An electron in a layer with image forces and an electric field: local-energy bounds

In effective atomic units, H = −½ d²/dz² − 0.25/z − ½z − 0.25/(4 − z) acts in the 1D continuum region 0 < z < 4, with ψ = 0 on both walls. Each wall attracts the electron through one image charge, and images of images are neglected. The electric force is 0.5, towards the right wall. Bound E, the second level, from both sides.

Bounds are rounded outwards (lower ones down, upper ones up). Gaps come from the printed numbers.

Put z = 4x and write ψ = f(x). On 0 < x < 1,
  Hf = [−(x − x²)f″ − (2 + 64x² − 64x³)f]/(32x − 32x²).
The boundary conditions are f(0) = 0 and f(1) = 0. Any such f with one simple node and a bounded local energy e = Hf/f is the second eigenfunction of H − e, with eigenvalue 0, so E lies between the extremes of e. The node is put at x = 3/5. For e to stay finite, f needs f″(0) = −2f′(0), f″(1) = 2f′(1) and f″(3/5) = 0.

Degree 6 allows:
  f = x(1 − x)(3 − 5x)(3 + 5x + 25x² − 25x³) = 9x − 9x² + 50x³ − 250x⁴ + 325x⁵ − 125x⁶,
  f′ = 9 − 18x + 150x² − 1000x³ + 1625x⁴ − 750x⁵,
  f″ = −18 + 300x − 3000x² + 6500x³ − 3750x⁴,
  (32x − 32x²)·Hf = −300x² + 2624x³ − 7848x⁴ + 5824x⁵ + 15700x⁶ − 36800x⁷ + 28800x⁸ − 8000x⁹,
  e = (−25 + 127x − 80x² − 400x³ + 400x⁴)/(24 + 40x + 200x² − 200x³).
Expand both polynomials in x^j(1 − x)^(4 − j):
j | numerator | denominator | ratio
0 | −25 | 24 | −1.04
1 | 27 | 136 | 0.20
2 | 151 | 464 | 0.33
3 | −279 | 416 | −0.67
4 | 22 | 64 | 0.34
The denominators are positive, so f has no other zero and e is a weighted mean of the ratios. Rows 0 and 4, rounded outwards, prove −1.05 ≤ E ≤ 0.35.

Degree 9 does better:
  f = x(1 − x)(3 − 5x)(9 + 15x + 32x² − 2x³ + 8x⁴ − 97x⁵ + 55x⁶) = 27x − 27x² + 21x³ − 187x⁴ + 200x⁵ − 365x⁶ + 981x⁷ − 925x⁸ + 275x⁹,
  f′ = 27 − 54x + 63x² − 748x³ + 1000x⁴ − 2190x⁵ + 6867x⁶ − 7400x⁷ + 2475x⁸,
  f″ = −54 + 126x − 2244x² + 4000x³ − 10950x⁴ + 41202x⁵ − 51800x⁶ + 19800x⁷,
  (32x − 32x²)·Hf = −126x² + 600x³ − 2414x⁴ + 11478x⁵ − 38110x⁶ + 66272x⁷ − 33590x⁸ − 66894x⁹ + 121984x¹⁰ − 76800x¹¹ + 17600x¹²,
  e = (−21 + 23x − 227x² + 946x³ − 1861x⁴ − 256x⁵ + 3104x⁶ − 1760x⁷)/(144 + 240x + 512x² − 32x³ + 128x⁴ − 1552x⁵ + 880x⁶).
Expand both polynomials in x^j(1 − x)^(7 − j):
j | numerator | denominator | ratio
0 | −21 | 144 | −0.146
1 | −124 | 1248 | −0.099
2 | −530 | 4976 | −0.107
3 | −579 | 11168 | −0.052
4 | −622 | 14960 | −0.042
5 | −2529 | 10384 | −0.244
6 | −351 | 3040 | −0.115
7 | −52 | 320 | −0.163
Rows 5 and 4, rounded outwards, prove −0.244 ≤ E ≤ −0.041. Subdivision sharpens that to −0.163 ≤ E ≤ −0.087, with e least at x = 1.

The next level is Δ ≈ 1.47 higher. Polynomials that share a numerical solution's node, near x = 0.6049, are fitted to flatten e about its energy. Checked exactly, they give:
degree | lower | upper | gap/Δ | seconds
8 | −0.25 | 0.00 | 0.17 | 0.01
10 | −0.120 | −0.103 | 0.012 | 0.02
12 | −0.11237 | −0.11199 | 2.6e-4 | 0.02
14 | −0.112187 | −0.112168 | 1.3e-5 | 0.04
17 | −0.112177284 | −0.112177205 | 5.4e-8 | 0.06

At E ≈ −0.1122 the eigenfunction's series begins x − x² + 0.598x³ − 5.73x⁴ + 3.82x⁵, and f/27 begins x − x² + 0.778x³ − 6.93x⁴ + 7.41x⁵. The printed f of degree 9 has ⟨z⟩ ≈ 1.863, against 1.851 for the eigenfunction (both uncertified). Its bounds are 0.052 Δ apart, while its mean energy is only 1.9e-4 Δ below E (from unrounded values). With the node held at 3/5, the fit of degree 17 gives only −0.167 ≤ E ≤ −0.086, a gap of 0.055 Δ.

Local-energy bounds on the first levels:
level | lower | upper
1 | −1.1533 | −1.1532
2 | −0.1122 | −0.1121
3 | 1.3599 | 1.3600